Spectral gap of a quantum graph with twelve vertices and 16 wires

The wires are CE, DG, EF, FK of length 1; AB, AH, CH, DJ, FI of length 2; AD, AG, BC, BI, EH, GH, IL of length 4. The Hamiltonian is −d²/dx², with ψ continuous and outgoing slopes that add up to zero at each vertex, so λ₁ = 0. Bound the gap λ₂. Does an extra wire raise it or lower it?

Bounds are rounded outwards (lower ones down, upper ones up). Percentages and ratios come from the printed bounds.

Cutting DJ, FK or IL disconnects the graph, so rearrangement compares it only with an interval of the same length 42 (Nicaise): λ₂ ≥ π²/1764 ≥ 0.00559.

From above, take ψ linear on each wire, with A = −3, B = 1, C = 1, D = −6, E = 2, F = 4, G = −6, H = −2, I = 7, J = −7, K = 4, L = 11.

wire | ℓ | ∫ψ′² | ∫ψ | ∫ψ²
AB | 2 | 8 | −2 | 14/3
AD | 4 | 9/4 | −18 | 84
AG | 4 | 9/4 | −18 | 84
AH | 2 | 1/2 | −5 | 38/3
BC | 4 | 0 | 4 | 4
BI | 4 | 9 | 16 | 76
CE | 1 | 1 | 3/2 | 7/3
CH | 2 | 9/2 | −1 | 2
DG | 1 | 0 | −6 | 36
DJ | 2 | 1/2 | −13 | 254/3
EF | 1 | 4 | 3 | 28/3
EH | 4 | 4 | 0 | 16/3
FI | 2 | 9/2 | 11 | 62
FK | 1 | 0 | 4 | 16
GH | 4 | 4 | −16 | 208/3
IL | 4 | 4 | 36 | 988/3
all | 42 | 97/2 | −7/2 | 2645/3

With its mean removed, λ₂ ≤ (97/2)/(2645/3 − (−7/2)²/42) = 388/7051 ≤ 0.05503.

On all such functions, ∫ψ′² − 0.054∫ψ² has the diagonal (1.284, 0.82, 1.624, 1.624, 2.142, 2.428, 1.338, 1.284, 0.82, 0.464, 0.982, 0.178) and the off-diagonals −1.009 for ℓ = 1, −0.518 for ℓ = 2 and −0.286 for ℓ = 4. Of its pivots 1.28, 0.611, 1.49, 1.54, 1.46, 1.73, 0.464, −0.614, 0.900, 0.370, 0.307, 0.0016, one is negative, so these functions' gap exceeds 0.054. The rest of a general ψ vanishes at the vertices, adds its energy without a cross term, and costs at least π²/16. By Cauchy–Schwarz, 1/λ₂ ≤ 1/0.054 + 16/π², so λ₂ ≥ 0.04965. Dividing the wires into equal elements, the same two arguments give:

length | nodes | lower | upper | width/upper | time
1 | 38 | 0.05132 | 0.05160 | 0.54% | 4 ms
1/2 | 80 | 0.051363 | 0.051431 | 0.13% | 7 ms
1/4 | 164 | 0.051372 | 0.051389 | 0.033% | 30 ms
1/8 | 332 | 0.0513742 | 0.0513785 | 0.0084% | 0.1 s

On a wire of length ℓ, a solution of energy k² is fixed by its end values, which allows an exact count. The number of levels below k² is Σ⌊kℓ/π⌋ plus the number of negative Gaussian pivots of the vertex matrix with diagonal Σ cot kℓ and off-diagonals −1/sin kℓ.

Here every kℓ is below π, so only the pivots count.

k | pivots, A to L | count
0.22666 | 5.67, 2.70, 6.57, 6.78, 6.44, 7.65, 2.04, −2.76, 3.96, 1.64, 1.37, 8.4×10⁻⁶ | 1
0.22667 | 5.67, 2.70, 6.57, 6.78, 6.44, 7.65, 2.04, −2.76, 3.96, 1.64, 1.37, −0.00015 | 2

The count alone gives 0.0513747 ≤ λ₂ ≤ 0.0513793, and its lower bound is 9.2 times the first one. The elements' best upper bound is sharper, so in all 0.0513747 ≤ λ₂ ≤ 0.0513785.

An extra wire adds both a connection and some length. The same count is repeated for four of the 66 pairs of vertices, starting where the trial ψ differs most.

added | ℓ | trial ψ at its vertices | new λ₂ ≥ | new λ₂ ≤ | change of midpoint
JL | 1 | −7, 11 | 0.099585 | 0.099586 | +94%
JL | 3 | −7, 11 | 0.087196 | 0.087197 | +70%
JL | 8 | −7, 11 | 0.049001 | 0.049002 | −4.6%
EL | 1 | 2, 11 | 0.059295 | 0.059296 | +15%
EL | 3 | 2, 11 | 0.054031 | 0.054032 | +5.2%
EL | 8 | 2, 11 | 0.040544 | 0.040545 | −21%
AE | 1 | −3, 2 | 0.060272 | 0.060274 | +17%
AE | 3 | −3, 2 | 0.056682 | 0.056683 | +10%
AE | 8 | −3, 2 | 0.053327 | 0.053329 | +3.8%
FI | 1 | 4, 7 | 0.052237 | 0.052238 | +1.7%
FI | 3 | 4, 7 | 0.048091 | 0.048092 | −6.4%
FI | 8 | 4, 7 | 0.039962 | 0.039964 | −22%

Among these, the largest rise is 94%, for JL of length 1, and the largest fall is 22%, for FI of length 8.